Ranking 4 shapes of H₇⁶⁺

Shape I: Sites 1–7 are fixed at (0,1,1), (1,0,0), (1,2,0), (1,2,2), (2,1,1), (2,3,1) and (3,2,2), in units of 2.8/√3.
Shape II: Sites 1–7 are fixed at (0,2,1), (1,1,0), (1,1,2), (1,3,0), (2,0,1), (2,2,3) and (3,1,0), in units of 2.8/√3.
Shape III: Sites 1–7 are fixed at (0,1,1), (1,0,0), (2,1,1), (2,3,1), (3,0,0), (3,0,2) and (3,2,2), in units of 2.8/√3.
Shape IV: Sites 1–7 are fixed at (0,0,1), (0,2,1), (1,1,0), (1,1,2), (1,3,2), (2,0,1) and (3,1,2), in units of 2.8/√3.
Each site holds a proton. An electron in ℝ³ has H = −½Δ − Σ Zᵢ/rᵢ in atomic units, Zᵢ being the 7 charges and rᵢ its distances to them. How do I, II, III and IV rank by the ground energy E, and by E + U with the nuclear repulsion U?

Bounds are rounded outwards (lower ones down, upper ones up). Differences and the percentage come from the printed bounds.

First, each one's point group, its repulsion, and the upper bound from an atomic orbital exp(−Zᵢrᵢ) on the best site:
I (C₂): U = 10/2.8 + 5/√(31.36/3) + 3/√(62.72/3) + 2/√(86.24/3) + 1/5.6 is in [6.3256, 6.3257]. Site 5 feels the potential 4/2.8 + 2/3.23 ≈ 2.05, and gives E ≤ −2.52.
II (Cs): U = 7/2.8 + 3/√(31.36/3) + 6/√(62.72/3) + 5/√(86.24/3) is in [5.6726, 5.6727]. Site 2 feels the potential 2/2.8 + 3/3.23 + 1/5.36 ≈ 1.83, and gives E ≤ −2.31.
III (C₂): U = 6/2.8 + 5/√(31.36/3) + 3/√(62.72/3) + 6/√(86.24/3) + 1/5.6 is in [5.6430, 5.6431]. Site 3 feels the potential 4/2.8 + 2/3.23 ≈ 2.05, and gives E ≤ −2.52.
IV (Cs): U = 8/2.8 + 5/√(31.36/3) + 4/√(62.72/3) + 4/√(86.24/3) is in [6.0244, 6.0245]. Site 4 feels the potential 3/2.8 + 3/3.23 ≈ 2.00, and gives E ≤ −2.47.

By Lieb's monotonicity theorem, E can't fall if none of the 21 distances shrinks.
E(I) ≤ E(III): sending I's sites 1–7 to III's 1, 2, 5, 6, 3, 4, 7 stretches R₁₃ from 2.8 to 5.36, R₁₄ from 2.8 to 5.36, R₃₆ from 2.8 to 5.36 and R₄₆ from 2.8 to 5.36.
E(IV) ≤ E(II): sending IV's sites 1–7 to II's 6, 1, 3, 2, 4, 5, 7 stretches R₁₂ from 3.23 to 4.57, R₁₄ from 2.8 to 5.36 and R₁₆ from 3.23 to 4.57.

Write E = −k²/2. Relative to −½Δ + k²/2, each k/rᵢ has the eigenvalue 1/n on the nth shell of Sturmians (hydrogen orbitals with exponent k) about its site. Raising these to 1/(N+1) past shell N can only strengthen the attraction, and dropping them only weaken it, so finite matrices enclose E (Birman–Schwinger). The table has these enclosures, and how many of the 6 pairs they order.
N | I | II | III | IV | by E | by E+U | time
2 | [−4.52, −1.45] | [−4.52, −1.29] | [−4.52, −1.28] | [−4.52, −1.39] | 0 | 0 | 0.1 s
4 | [−2.89, −2.39] | [−2.74, −2.09] | [−2.75, −2.10] | [−2.83, −2.26] | 0 | 0 | 0.1 s
6 | [−2.777, −2.709] | [−2.57, −2.44] | [−2.599, −2.512] | [−2.693, −2.606] | 5 | 5 | 0.3 s
8 | [−2.763, −2.739] | [−2.539, −2.505] | [−2.580, −2.550] | [−2.676, −2.650] | 6 | 6 | 1.2 s
10 | [−2.758, −2.746] | [−2.533, −2.515] | [−2.574, −2.558] | [−2.671, −2.657] | 6 | 6 | 6.3 s

With the best bounds above, the differences in E are IV − I in [0.075, 0.101], III − IV in [0.083, 0.113] and II − III in [0.025, 0.059]. So I < IV < III < II. The widest enclosure is 8.5% of the least difference between I and II, 0.213. Despite a smaller U, III binds the electron better than II. The single orbitals wrongly put III below IV. The differences in E + U are II − III in [0.054, 0.089], IV − II in [0.195, 0.228] and I − IV in [0.200, 0.227]. So III < II < IV < I.